One electron on the bare nuclei of C₅H₈O (SMILES C#CC(C)CO)

The 14 nuclei of C₅H₈O are fixed by this idealized Z-matrix, in bohr and degrees:
C1
C2 C1 2.25
C3 C2 2.8 C1 180
C4 C3 2.9 C2 110
C5 C3 2.9 C2 111 C4 −120
O6 C5 2.7 C3 111 C2 −70
H7 C1 2 C2 180
H8 C3 2.05 C2 108 C4 120
H9 C4 2.05 C3 111 C2 60
H10 C4 2.05 C3 111 C2 180
H11 C4 2.05 C3 111 C2 −60
H12 C5 2.05 C3 112 C2 50
H13 C5 2.05 C3 110 C2 170
H14 O6 1.85 C5 107 C3 60
One nonrelativistic electron in ℝ³ has H = −½Δ − Σ Zᵢ/rᵢ in atomic units. We enclose the deepest levels of this ion, C₅H₈O⁴⁵⁺.

Bounds are rounded outwards (lower ones down, upper ones up). Percentages come from the printed numbers.

Near a nucleus Z, the other 13 attract by Φ + U₁ + U₂ + …, where the multipole Uₗ has the angular mean square (Mₗrˡ)²/(2l+1), so M₁ is the field. Its 1s level should be near e = −Z²/2 − Φ. Distances are shown rounded, but all sums use them unrounded.
C1: Φ = 6/2.25 + 6/5.05 + 6/6.63 + 6/6.66 + 8/7.26 + 1/2 + 1/6.01 + 2×1/6.77 + 2×1/8.55 + 1/6.66 + 1/6.07 ≈ 8.273, so e ≈ −26.273. The fields, 1.2 from C2, 0.25 from H7, 0.24 from C3, 0.15 from O6 and 9 more, combine to M₁ = 1.66; M₂ = 0.749 and M₃ = 0.185.
C2: Φ = 6/2.25 + 6/2.8 + 6/4.67 + 6/4.70 + 8/5.69 + 1/4.25 + 1/3.95 + 2×1/5.16 + 1/6.46 + 1/5.09 + 1/6.45 + 1/4.98 ≈ 10.360, so e ≈ −28.360. The fields, 1.2 from C1, 0.77 from C3, 0.28 from C4, 0.27 from C5 and 9 more, combine to M₁ = 0.405; M₂ = 0.889 and M₃ = 0.140.
C3: Φ = 6/5.05 + 6/2.8 + 2×6/2.9 + 8/4.62 + 1/7.05 + 1/2.05 + 3×1/4.11 + 1/4.13 + 1/4.08 + 1/4.90 ≈ 11.253, so e ≈ −29.253. The fields, 0.77 from C2, 0.71 from C4, 0.71 from C5, 0.38 from O6 and 9 more, combine to M₁ = 0.741; M₂ = 0.220 and M₃ = 0.257.
C4: Φ = 6/6.63 + 6/4.67 + 6/2.9 + 6/4.70 + 8/7.10 + 1/8.49 + 1/4.08 + 3×1/2.05 + 1/5.37 + 1/4.97 + 1/7.62 ≈ 9.006, so e ≈ −27.006. The fields, 0.71 from C3, 0.28 from C2, 0.27 from C5, 0.24 from H9 and 9 more, combine to M₁ = 1.29; M₂ = 0.240 and M₃ = 0.193.
C5: Φ = 6/6.66 + 2×6/4.70 + 6/2.9 + 8/2.7 + 1/8.53 + 1/4.07 + 1/6.52 + 1/5.14 + 1/5.19 + 2×1/2.05 + 1/3.69 ≈ 10.635, so e ≈ −28.635. The fields, 1.1 from O6, 0.71 from C3, 0.27 from C2, 0.27 from C4 and 9 more, combine to M₁ = 1.13; M₂ = 0.333 and M₃ = 0.268.
O6: Φ = 6/7.26 + 6/5.69 + 6/4.62 + 6/7.10 + 6/2.7 + 1/8.90 + 1/4.94 + 1/8.67 + 1/7.54 + 1/7.78 + 1/3.85 + 1/3.87 + 1/1.85 ≈ 7.998, so e ≈ −39.998. The fields, 0.82 from C5, 0.29 from H14, 0.28 from C3, 0.19 from C2 and 9 more, combine to M₁ = 1.57; M₂ = 0.346 and M₃ = 0.166.

Cutting space into disjoint balls and their exterior, with Neumann conditions, lowers every level. For a nucleus alone in a ball of radius d, the slopes of hydrogen's regular s and p solutions at Zd give floors, in units of Z²: O (d = 1) has its first two levels above −0.501×64 and −0.159×64; C (d = 0.9) has its first two levels above −0.504×36 and −0.183×36; H (d = 0.6) has no level under −2.557. In C3's ball the others attract by at most Σ Z/(distance − 0.9) ≈ 6/4.15 + 6/1.9 + 2×6/2 + 8/3.72 + 1/6.15 + 1/1.15 + 3×1/3.21 + 1/3.23 + 1/3.18 + 1/3.998, which rounds up to 15.6. The exterior's potential is harmonic, so it is lowest on some ball's surface. For each ball, here are that attraction, the floors under its first two levels, and the floor under the potential on its surface.
ball | others | first | second | surface
C1 | 11.4 | −29.6 | −18.0 | −18.1
C2 | 14.4 | −32.6 | −21.0 | −21.1
C3 | 15.6 | −33.8 | −22.2 | −22.3
C4 | 12.2 | −30.4 | −18.8 | −18.9
C5 | 14.9 | −33.1 | −21.5 | −21.6
O6 | 11.1 | −43.2 | −21.3 | −19.1
H14 (the worst H) | 14.3 | −16.9 | – | −16.0
So at most 6 levels lie under ρ = −22.3, set by C3's surface, and the ground energy is at least −43.2, against −1058 for the united atom.

With that count, Temple's lower bound lies about σ²/(−22.3 − e) under the energy of a trial function with variance σ². A plain 1s has σ² ≈ M₁²/Z² + 9M₂²/2Z⁴ + 45M₃²/Z⁶. The factor 1 + Σ Uₗ(1/(lZ²) + r/((l+1)Z)), over l ≤ L, cancels those multipoles and gains about 9M₁²/4Z⁴ + 15M₂²/2Z⁶ + 525M₃²/8Z⁸.
C1: σ² ≈ 1.66²/36 + 0.749²/288 + 0.185²/1037 ≈ 0.079, and with every remainder bounded it is at most 0.080, costing 0.080/3.97 = 0.020. Polarizing gains 0.0048 + 9.0×10⁻⁵ + 1.3×10⁻⁶, and leaves σ² ≤ 0.0032, 0.00037, 0.00029 for L = 1, 2, 3.
C2: σ² ≈ 0.405²/36 + 0.889²/288 + 0.140²/1037 ≈ 0.0073, and with every remainder bounded it is at most 0.0075, costing 0.0075/6.06 = 0.0012. Polarizing gains 0.00028 + 0.00013 + 7.7×10⁻⁷, and leaves σ² ≤ 0.0029, 4.4×10⁻⁵, 2.8×10⁻⁵ for L = 1, 2, 3.
C3: σ² ≈ 0.741²/36 + 0.220²/288 + 0.257²/1037 ≈ 0.015, and with every remainder bounded it is at most 0.016, costing 0.016/6.95 = 0.0023. Polarizing gains 0.00095 + 7.8×10⁻⁶ + 2.6×10⁻⁶, and leaves σ² ≤ 0.00024, 9.0×10⁻⁵, 1.5×10⁻⁵ for L = 1, 2, 3.
C4: σ² ≈ 1.29²/36 + 0.240²/288 + 0.193²/1037 ≈ 0.046, and with every remainder bounded it is at most 0.047, costing 0.047/4.71 = 0.010. Polarizing gains 0.0029 + 9.3×10⁻⁶ + 1.5×10⁻⁶, and leaves σ² ≤ 0.00051, 0.00014, 9.1×10⁻⁵ for L = 1, 2, 3.
C5: σ² ≈ 1.13²/36 + 0.333²/288 + 0.268²/1037 ≈ 0.036, and with every remainder bounded it is at most 0.037, costing 0.037/6.34 = 0.0058. Polarizing gains 0.0022 + 1.8×10⁻⁵ + 2.8×10⁻⁶, and leaves σ² ≤ 0.00054, 0.00015, 5.7×10⁻⁵ for L = 1, 2, 3.
O6: σ² ≈ 1.57²/64 + 0.346²/910 + 0.166²/5825 ≈ 0.039, and with every remainder bounded it is at most 0.039, costing 0.039/17.7 = 0.0022. Polarizing gains 0.0014 + 3.4×10⁻⁶ + 1.1×10⁻⁷, and leaves σ² ≤ 0.00020, 2.1×10⁻⁵, 1.5×10⁻⁵ for L = 1, 2, 3.

Lehmann's method treats the 6 functions together: if (H−λ)(H−ρ) is negative on the span of m of them, m levels lie between λ and ρ. Terms between sites are bounded by Cauchy–Schwarz. This and Ritz's upper bounds take 0.9 s of interval arithmetic. The table has each level's enclosure without polarization, its widths before rounding as L grows, and the best enclosure.
level | near | L=0 | widths at L=1, 2, 3 | best | width/Φ
1 | O6 | [−39.9998, −39.9975] | 1×10⁻⁵, 1×10⁻⁶, 7×10⁻⁷ | [−39.9989036, −39.9989028] | 1×10⁻⁵%
2 | C3 | [−29.2552, −29.2528] | 3×10⁻⁵, 1×10⁻⁵, 2×10⁻⁶ | [−29.253852, −29.253848] | 4×10⁻⁵%
3 | C5 | [−28.6404, −28.6346] | 8×10⁻⁵, 2×10⁻⁵, 9×10⁻⁶ | [−28.636901, −28.636891] | 9×10⁻⁵%
4 | C2 | [−28.3613, −28.3599] | 0.0005, 9×10⁻⁶, 6×10⁻⁶ | [−28.360414, −28.360407] | 7×10⁻⁵%
5 | C4 | [−27.0158, −27.0057] | 0.0001, 3×10⁻⁵, 2×10⁻⁵ | [−27.00872, −27.00869] | 0.0003%
6 | C1 | [−26.294, −26.273] | 0.0008, 9×10⁻⁵, 8×10⁻⁵ | [−26.27825, −26.27817] | 0.001%

The C levels spread over at least 2.97, from C3 up to C1. To more digits C1's e is in [−26.2732246, −26.2732245], so level 6 lies between 0.00494 and 0.00503 below it. The balls' −43.2 was 8.0% too low.